Sharing the kinetic energy among the terms of the potential 4r + 10r³ + r⁴ in two dimensions

In the continuum in two dimensions, H = −∇² + V(r) (ħ = 1, mass ½), with V(r) = 4r + 10r³ + r⁴. Bound the lowest level E for |m| = 1, |m| = 2 and |m| = 4 by splitting H into three one-term problems. Errors, in brackets, are relative to the kinetic energy.

Bounds are rounded outwards (lower ones down, upper ones up), and the scaled levels ε are rounded down. Errors come from the printed numbers.

Give each term a share x of T = −∇². The lowest level of a sum is at least the sum of the lowest levels, which by scaling are 4^(2/3) x^(1/3) ε for 4r, 10^(2/5) x^(3/5) ε for 10r³ and x^(2/3) ε for r⁴. Each ε is the level for coefficients of unit size. It depends on λ, where the centrifugal term is (λ² − ¼)/r². Validated node counts bound ε from below. The best shares make ⟨T⟩ equal in the pieces' own ground states. Next, λ²/r² can have its own shares y, so that a piece's kinetic part is proportional to x(−d²/dr² − 1/(4r²)) + yλ²/r², and its own λ is λ√(y/x). The best y make the pieces agree on ⟨1/r²⟩ too. Moments are uncertified, as is a piece's slack, which is its energy in the true state minus its lowest level. Errors are measured from the middle of the true level's interval.

For |m| = 1, λ = 1, and the true level has 15.16357 < E < 15.16358, ⟨T⟩ ≈ 8.11 and ⟨1/r²⟩ ≈ 3.93. With ε = 2.87209, 4.78991 and 5.39422, equal shares give 5.018 + 6.224 + 2.593, or E ≥ 13.83 (16%), and ⟨T⟩ ≈ 5.02, 11.2 and 5.19. Shares 0.163, 0.7495 and 0.0875 give 3.9534 + 10.1202 + 1.0632, or E ≥ 15.136 (0.34%), with ⟨T⟩ ≈ 8.08, 8.10 and 8.10, and ⟨1/r²⟩ ≈ 4.30, 3.87 and 3.73. With both kinds of share:
term | x | y | own λ | ε | level | ⟨1/r²⟩ | share of slack
4r | 0.13 | 0.195 | 1.2247 | 3.09665 | 3.9529 | 3.93 | 79%
10r³ | 0.774 | 0.7259 | 0.96843 | 4.70338 | 10.1311 | 3.93 | 5%
r⁴ | 0.096 | 0.0791 | 0.90772 | 5.09043 | 1.0673 | 3.93 | 16%
This sums to E ≥ 15.151 (0.16%), so y removes 54% of the error. The radial function r exp(−½(r/b)²) has ⟨H⟩ ≈ 2/b² + 5.31736b + 33.2335b³ + 6b⁴. At b = 0.496 that is 8.1296 + 2.6374 + 4.0553 + 0.3631, so E ≤ 15.186 (0.28%). The radial function r exp(−½(r/b)^2.2) has ⟨H⟩ ≈ 2.3805/b² + 4.904253b + 25.4234b³ + 4.138b⁴. At b = 0.542 that is 8.10344 + 2.65811 + 4.04792 + 0.35710, so E ≤ 15.1666 (0.037%).

For |m| = 2, λ = 2, and the true level has 23.24398 < E < 23.24399, ⟨T⟩ ≈ 12.8 and ⟨1/r²⟩ ≈ 2.07. With ε = 3.8175, 7.64711 and 8.92808, equal shares give 6.670 + 9.936 + 4.292, or E ≥ 20.8 (19%), and ⟨T⟩ ≈ 6.67, 17.9 and 8.58. Shares 0.126, 0.773 and 0.101 give 4.8225 + 16.4591 + 1.9363, or E ≥ 23.217 (0.21%), with ⟨T⟩ ≈ 12.8, 12.8 and 12.8, and ⟨1/r²⟩ ≈ 2.22, 2.06 and 2.01. With both kinds of share:
term | x | y | own λ | ε | level | ⟨1/r²⟩
4r | 0.094 | 0.144 | 2.4754 | 4.22751 | 4.84359 | 2.07
10r³ | 0.796 | 0.7618 | 1.9566 | 7.51876 | 16.47002 | 2.08
r⁴ | 0.11 | 0.0942 | 1.8508 | 8.37474 | 1.92265 | 2.07
This sums to E ≥ 23.2362 (0.061%), so y removes 71% of the error. The radial function r² exp(−½(r/b)^2.2) has ⟨H⟩ ≈ 3.6768327/b² + 6.03082b + 42.6481b³ + 7.84916b⁴. At b = 0.536 that is 12.79806 + 3.23252 + 6.56741 + 0.64786, so E ≤ 23.2459 (0.015%).

For |m| = 4, λ = 4, and the true level has 40.59597 < E < 40.59598, ⟨T⟩ ≈ 23.0 and ⟨1/r²⟩ ≈ 1.13. With ε = 5.42902, 13.8888 and 17.0776, equal shares give 9.49 + 18.05 + 8.21, or E ≥ 35.7 (21%), and ⟨T⟩ ≈ 9.49, 32.5 and 16.4. Shares 0.0883, 0.7907 and 0.121 give 6.0918 + 30.3020 + 4.1778, or E ≥ 40.571 (0.11%), with ⟨T⟩ ≈ 23.0, 23.0 and 23.0, and ⟨1/r²⟩ ≈ 1.18, 1.13 and 1.11. With both kinds of share:
term | x | y | own λ | ε | level | ⟨1/r²⟩
4r | 0.061 | 0.0963 | 5.0258 | 6.16669 | 6.11696 | 1.13
10r³ | 0.799 | 0.7867 | 3.9691 | 13.788 | 30.27118 | 1.13
r⁴ | 0.14 | 0.117 | 3.6567 | 15.5908 | 4.20359 | 1.13
This sums to E ≥ 40.5917 (0.019%), so y removes 83% of the error. The radial function r⁴ exp(−½(r/b)^2.2) has ⟨H⟩ ≈ 6.377924/b² + 7.74638b + 82.9805b³ + 18.2198b⁴. At b = 0.527 that is 22.96456 + 4.08234 + 12.14529 + 1.40536, so E ≤ 40.5976 (0.0071%).